Energy bounds for the spin-½ XX–Heisenberg chain with bonds from the substitution A → AB, B → BBA

An infinite chain has spins Sₙ of length ½ (ħ = 1). A bond of type A adds 0.75 (SˣₙSˣₙ₊₁ + SʸₙSʸₙ₊₁) to H, and one of type B adds Sₙ·Sₙ₊₁. The letters are those of the infinite word that A → AB, B → BBA generates. Bound the ground-state energy per site, e.

Bounds are rounded outwards (lower ones down, upper ones up). Gaps come from the printed bounds.

The word begins ABBBABBABBAABBBABBAABBBA. The letter counts transform by [[1, 1], [1, 2]], with leading eigenvalue (3 + √5)/2, so A and B have frequencies (3 − √5)/2 and (−1 + √5)/2. Counting longer words in the substituted ones gives theirs likewise. Share each term equally among the windows of three spins that hold it. H is the sum of the windows' operators, so e is at least the mean of their lowest levels.

bonds | frequency | operator | lowest level
AA | (5 − 2√5)/5 | 0.375 (Sˣ₁Sˣ₂ + Sʸ₁Sʸ₂) + 0.375 (Sˣ₂Sˣ₃ + Sʸ₂Sʸ₃) | −3√2/16 ≈ −0.2652
AB | (5 − √5)/10 | 0.375 (Sˣ₁Sˣ₂ + Sʸ₁Sʸ₂) + 0.5 S₂·S₃ | −0.4100
BA | (5 − √5)/10 | 0.5 S₁·S₂ + 0.375 (Sˣ₂Sˣ₃ + Sʸ₂Sʸ₃) | −0.4100
BB | (−5 + 3√5)/5 | 0.5 S₁·S₂ + 0.5 S₂·S₃ | −0.5

So e ≥ −0.4255.

On four spins equal shares give −0.4435. Shares may depend on the word, if they still add up along the chain. These optimized and rounded ones do better:

bonds | frequency | operator | lowest level
AAB | (5 − 2√5)/5 | 0.1 (Sˣ₁Sˣ₂ + Sʸ₁Sʸ₂) + 0.3 (Sˣ₂Sˣ₃ + Sʸ₂Sʸ₃) + 0.1 S₃·S₄ | −(4 + √13)/40 ≈ −0.1901
ABA | (25 − 11√5)/10 | 0.3 (Sˣ₁Sˣ₂ + Sʸ₁Sʸ₂) + 0.8 S₂·S₃ + 0.25 (Sˣ₃Sˣ₄ + Sʸ₃Sʸ₄) | −0.6471
ABB | −2 + √5 | 0.3 (Sˣ₁Sˣ₂ + Sʸ₁Sʸ₂) + 0.6 S₂·S₃ + 0.3 S₃·S₄ | −0.5552
BAA | (5 − 2√5)/5 | 0.1 S₁·S₂ + 0.4 (Sˣ₂Sˣ₃ + Sʸ₂Sʸ₃) + 0.15 (Sˣ₃Sˣ₄ + Sʸ₃Sʸ₄) | −0.2446
BAB | (−5 + 3√5)/10 | 0.1 S₁·S₂ + 0.2 (Sˣ₂Sˣ₃ + Sʸ₂Sʸ₃) + 0.1 S₃·S₄ | −0.1747
BBA | −2 + √5 | 0.3 S₁·S₂ + 0.6 S₂·S₃ + 0.25 (Sˣ₃Sˣ₄ + Sʸ₃Sʸ₄) | −0.5409
BBB | (5 − 2√5)/5 | 0.3 S₁·S₂ + 0.4 S₂·S₃ + 0.3 S₃·S₄ | −(5 + 2√7)/20 ≈ −0.5146

So e ≥ −0.4150.

On five spins equal shares give −0.4071. These optimized and rounded ones do better:

bonds | frequency | operator | lowest level
AABA | (25 − 11√5)/10 | 0.15 (Sˣ₁Sˣ₂ + Sʸ₁Sʸ₂) + 0.5 (Sˣ₂Sˣ₃ + Sʸ₂Sʸ₃) + 0.75 S₃·S₄ + 0.3 (Sˣ₄Sˣ₅ + Sʸ₄Sʸ₅) | −0.7042
AABB | (−15 + 7√5)/10 | 0.15 (Sˣ₁Sˣ₂ + Sʸ₁Sʸ₂) + 0.4 (Sˣ₂Sˣ₃ + Sʸ₂Sʸ₃) + 0.25 S₃·S₄ + 0.1 S₄·S₅ | −0.3442
ABAB | (25 − 11√5)/10 | 0.15 (Sˣ₁Sˣ₂ + Sʸ₁Sʸ₂) + 0.2 S₂·S₃ + 0.1 (Sˣ₃Sˣ₄ + Sʸ₃Sʸ₄) + 0.05 S₄·S₅ | −0.2093
ABBA | (−15 + 7√5)/5 | 0.25 (Sˣ₁Sˣ₂ + Sʸ₁Sʸ₂) + 0.65 S₂·S₃ + 0.7 S₃·S₄ + 0.3 (Sˣ₄Sˣ₅ + Sʸ₄Sʸ₅) | −0.8187
ABBB | (5 − 2√5)/5 | 0.25 (Sˣ₁Sˣ₂ + Sʸ₁Sʸ₂) + 0.5 S₂·S₃ + 0.4 S₃·S₄ + 0.2 S₄·S₅ | −0.6047
BAAB | (5 − 2√5)/5 | 0 | 0
BABB | (−5 + 3√5)/10 | 0.05 S₁·S₂ + 0.1 (Sˣ₂Sˣ₃ + Sʸ₂Sʸ₃) + 0.2 S₃·S₄ + 0.1 S₄·S₅ | −0.2065
BBAA | (5 − 2√5)/5 | 0.1 S₁·S₂ + 0.2 S₂·S₃ + 0.3 (Sˣ₃Sˣ₄ + Sʸ₃Sʸ₄) + 0.1 (Sˣ₄Sˣ₅ + Sʸ₄Sʸ₅) | −0.2725
BBAB | (−15 + 7√5)/5 | 0.1 S₁·S₂ + 0.15 S₂·S₃ + 0.1 (Sˣ₃Sˣ₄ + Sʸ₃Sʸ₄) + 0.05 S₄·S₅ | −0.1766
BBBA | (5 − 2√5)/5 | 0.25 S₁·S₂ + 0.4 S₂·S₃ + 0.6 S₃·S₄ + 0.3 (Sˣ₄Sˣ₅ + Sʸ₄Sʸ₅) | −0.7067

So e ≥ −0.3917.

From above, cut the chain into blocks in symmetrized ground states, so that cut bonds average to zero. For example, open blocks have ground energies −0.375 for A, −0.750 for B, −1.176 for AAB, −1.019 for ABA, −1.288 for ABB, −1.535 for BAB and −1.616 for BBB. Optimized cuts give e ≤ −0.320 for blocks of up to 2 spins, −0.357 for 4, −0.361 for 6, −0.367 for 8, −0.368 for 10, −0.370 for 12 and −0.371 for 14. With up to six, the main blocks are BBAAB (24% of the spins), BBB (22%) and BBABB (21%). After 7 substitutions A and B become blocks of 610 and 987 spins that tile the chain with the frequencies of A and B. On them, matrix-product states of bond dimension 16 have energies of at most −228.97 and −371.14, so the mean energy over the mean length gives e ≤ −0.375.

In the optimized lower bounds below, each window may pass to the next any operator on their common spins, which can beat the shares printed above. A gap is the distance to −0.375, as a fraction of |e| ≈ 0.375.

spins | words | equal shares | gap | optimized | gap | time
3 | 4 | −0.4255 | 13% | −0.4255 | 13% | 0.1 s
4 | 7 | −0.4435 | 18% | −0.414 | 10% | 0.5 s
5 | 10 | −0.4071 | 8.6% | −0.390 | 4.0% | 1 s
6 | 14 | −0.414 | 10% | −0.388 | 3.5% | 4 s

Hence −0.388 ≤ e ≤ −0.375. The lower bound comes from the optimized windows of six spins in this table, by a separate certificate that is not printed.